Testing the harmonic approximation for a quadratic-plus-quartic potential on the half-line

(a) A particle on the half-line x > 0, with ψ(0) = 0, has H = −d²/dx² + V with V = x⁴ + x² (ħ²/2m = 1). E₀ is its lowest energy. Let C be the estimate of E₀ from the harmonic approximation at the minimum of V. Prove or refute the claim E₀ ≥ C.
(b) As in (a), with V = x⁴ + 2x².

Bounds are rounded outwards (lower ones down, upper ones up), and in the proof C is rounded towards E₀. Gaps and percentages come from the rounded numbers as printed.

(a) Writing ψ = xf(x) makes f a radial function in 3 dimensions, with ∇²f = f″ + 2f′/x and weight x².

V is least at x = 0, where V ≈ x², a 3-dimensional oscillator. So C = 3.

For real W(x), integrating ‖f′ + Wf‖² by parts gives H = A†A + U, with A = d/dx + W and U = V + div W − W², where div W = W′ + 2W/x (it is enough to treat f that vanish near x = 0). As A†A ≥ 0, E₀ ≥ inf U, and a number lies under U if the difference can be written with no negative term. With W = ax, U = x⁴ + (1 − a²)x² + 3a, and inf U is largest near a = 1.67. For W = 3x/2,
  div W = 9/2 and W² = 9x²/4
  U = x⁴ − 5x²/4 + 9/2
  U − 263/64 = x⁴ − 5x²/4 + 25/64 = (x² − 5/8)² ≥ 0
so E₀ ≥ 263/64 > 4.1093. That exceeds C, so the claim is true here.

Upper bound. The mean energy of any trial state is at least E₀. The state f = e^(−ax²/2) has ⟨xⁿ⁺²⟩/⟨xⁿ⟩ = (n + 3)/(2a), and kinetic energy 3a/2. So ⟨H⟩ = 3a/2 + 15/(4a²) + 3/(2a), which has a minimum near a = 1.90, and a = 2 gives E₀ ≤ 3 + 15/16 + 3/4 = 75/16 = 4.6875.

A more flexible state does better. Take f = (1 + x²/2)φ with φ = e^(−5x²/4), so that f′/φ = −5x³/4 − 3x/2. Averaging over the normalized φ², ⟨xⁿ⁺²⟩/⟨xⁿ⟩ = (n + 3)/5, so ⟨x²⟩ = 3/5, ⟨x⁴⟩ = 3/5, ⟨x⁶⟩ = 21/25 and ⟨x⁸⟩ = 189/125. Then
  norm = ⟨x⁴/4 + x² + 1⟩ = 3/20 + 3/5 + 1 = 7/4
  kinetic = ⟨25x⁶/16 + 15x⁴/4 + 9x²/4⟩ = 21/16 + 9/4 + 27/20 = 393/80
  potential = ⟨x⁸/4 + 5x⁶/4 + 2x⁴ + x²⟩ = 189/500 + 21/20 + 6/5 + 3/5 = 807/250
and E₀ ≤ (393/80 + 807/250)/(7/4) = 16281/3500 < 4.6518.

So 4.1093 ≤ E₀ ≤ 4.6518, a gap of 12% of the zero-point energy. Numerically (uncertified) E₀ ≈ 4.64881. On the same scale the lower bound misses it by 12%, and the upper bounds 4.6875 and 4.6518 by 0.83% and 0.064%. C = 3 lies below the numerical E₀ by 35% of that scale.

(b) V is least at x = 0, where V ≈ 2x², a 3-dimensional oscillator. So C = 3√2 < 4.2427.

With W = ax, U = x⁴ + (2 − a²)x² + 3a, and inf U is largest near a = 1.89. For W = 2x,
  div W = 6 and W² = 4x²
  U = x⁴ − 2x² + 6
  U − 5 = x⁴ − 2x² + 1 = (x² − 1)² ≥ 0
so E₀ ≥ 5. That exceeds C, so the claim is true here.

Upper bound. The state f = e^(−ax²/2) has ⟨xⁿ⁺²⟩/⟨xⁿ⟩ = (n + 3)/(2a), and kinetic energy 3a/2. So ⟨H⟩ = 3a/2 + 15/(4a²) + 3/a, which has a minimum near a = 2.09, and a = 2 gives E₀ ≤ 3 + 15/16 + 3/2 = 87/16 = 5.4375.

A more flexible state does better. Take f = (1 + 3x²/8)φ with φ = e^(−21x²/16), so that f′/φ = −63x³/64 − 15x/8. Averaging over the normalized φ², ⟨xⁿ⁺²⟩/⟨xⁿ⟩ = 4(n + 3)/21, so ⟨x²⟩ = 4/7, ⟨x⁴⟩ = 80/147, ⟨x⁶⟩ = 320/441 and ⟨x⁸⟩ = 1280/1029. Then
  norm = ⟨9x⁴/64 + 3x²/4 + 1⟩ = 15/196 + 3/7 + 1 = 295/196
  kinetic = ⟨3969x⁶/4096 + 945x⁴/256 + 225x²/64⟩ = 45/64 + 225/112 + 225/112 = 2115/448
  potential = ⟨9x⁸/64 + 33x⁶/32 + 5x⁴/2 + 2x²⟩ = 60/343 + 110/147 + 200/147 + 8/7 = 3526/1029
and E₀ ≤ (2115/448 + 3526/1029)/(295/196) < 5.4134.

So 5.0000 ≤ E₀ ≤ 5.4134, a gap of 7.6% of the zero-point energy. Numerically (uncertified) E₀ ≈ 5.40983. On the same scale the lower bound misses it by 7.6%, and the upper bounds 5.4375 and 5.4134 by 0.51% and 0.066%. C ≈ 4.24264 lies below the numerical E₀ by 22% of that scale.